A Delsarte–Yudin test of the axes through an eigenspace embedding of the point graph of a generalized quadrangle of order (3, 5) as a ground state of exp(−2r)/r on ℝP¹⁷

N = 64 undirected axes in ℝ¹⁸ act as classical particles. Two at an angle θ have the distance r = sin θ. The energy E sums exp(−2r)/r over all 2016 pairs, and E₀ is its minimum. The candidate is the axes through the vertices of the point graph of a generalized quadrangle of order (3, 5), which is distance-regular with intersection array {18, 15; 1, 6}, projected on the eigenspace −6 of its adjacency matrix and normalized.

Bounds are rounded outwards (lower ones down, upper ones up). Unlike other decimals, differences from a bound (also as percentages) use its printed value.

A vertex has 18, 45 others at graph distances 1, 2. The eigenvalue equation for the inner products t_i at distance i reads 18t₁ = −6, 1 + 2t₁ + 15t₂ = −6t₁, so they are −1/3, 1/9. Their squares sum to 32/9 over all vertices, which confirms the dimension 64/(32/9) = 18. For axes these inner products are squared.

Write exp(−2r)/r as f(t), with t = cos²θ. The zonal polynomials of ℝP¹⁷ are P₁ = (18t − 1)/17, P₂ = (440t² − 120t + 3)/323, P₃ = (4576t³ − 2640t² + 330t − 5)/2261, … Decimals are calculated from unrounded values, and then rounded.
t | partners n | f | P₁ | P₂ | P₃
1/81 | 45 | 0.137875 | −7/153 | 10403/2119203 | −0.00058368
1/9 | 18 | 0.16094 | 1/17 | −397/26163 | 3901/1648269
So E/N = ½ Σ n f = 4.55065. The candidate's structure factors S_k = 1 + Σ n P_k are S₁ = 0, S₂ = 223168/235467, S₃ = 1.0163, so it's a 1-design. Any configuration's S_k are sums of squares, and for h = Σ c_k P_k,
2E/N = 64c₀ − h(1) + Σ n (f − h) + Σ_(k≥1) c_k S_k.
A bound needs h ≤ f and c₁, c₂, … ≥ 0.

Interpolating f at its own 1/81, 1/81, 1/9, 1/9 gives Newton coefficients 0.137875, 0.208534, 0.253026, 0.278472, and h = 0.148939 + 0.269657 P₁ + 0.275919 P₂ + 0.137593 P₃. It proves E₀/N ≥ 4.3499, and misses the candidate by (c₂S₂ + c₃S₃)/2 ≈ 0.201.

With S₁ = 0 the 63 partners have the mean t = 23/567, so Jensen's inequality suggests a tangent nearby. At t = 1/20, f = 0.146064 and f′ = 0.226734, so the tangent is h = 0.147323 + 0.214138 P₁. The slack f − h = (t − 1/20)² f⁽²⁾(ξ)/2 is nonnegative, like every derivative of f. Hence E₀/N ≥ (64c₀ − h(1))/2 ≈ (64 × 0.147323 − 0.361461)/2, and
4.5336 ≤ E₀/N ≤ 4.5507.

These bounds differ by 0.0171, which is 12% of the 0.144 saved over random positions. Of the slack, 46.1% comes from t = 1/81 and 53.9% from t = 1/9. The candidate is not a ground state: numerical descent reaches a verified E/N ≤ 4.5365, which is below the candidate's E/N by 0.0142, or 83% of the gap. So 4.5336 ≤ E₀/N ≤ 4.5365.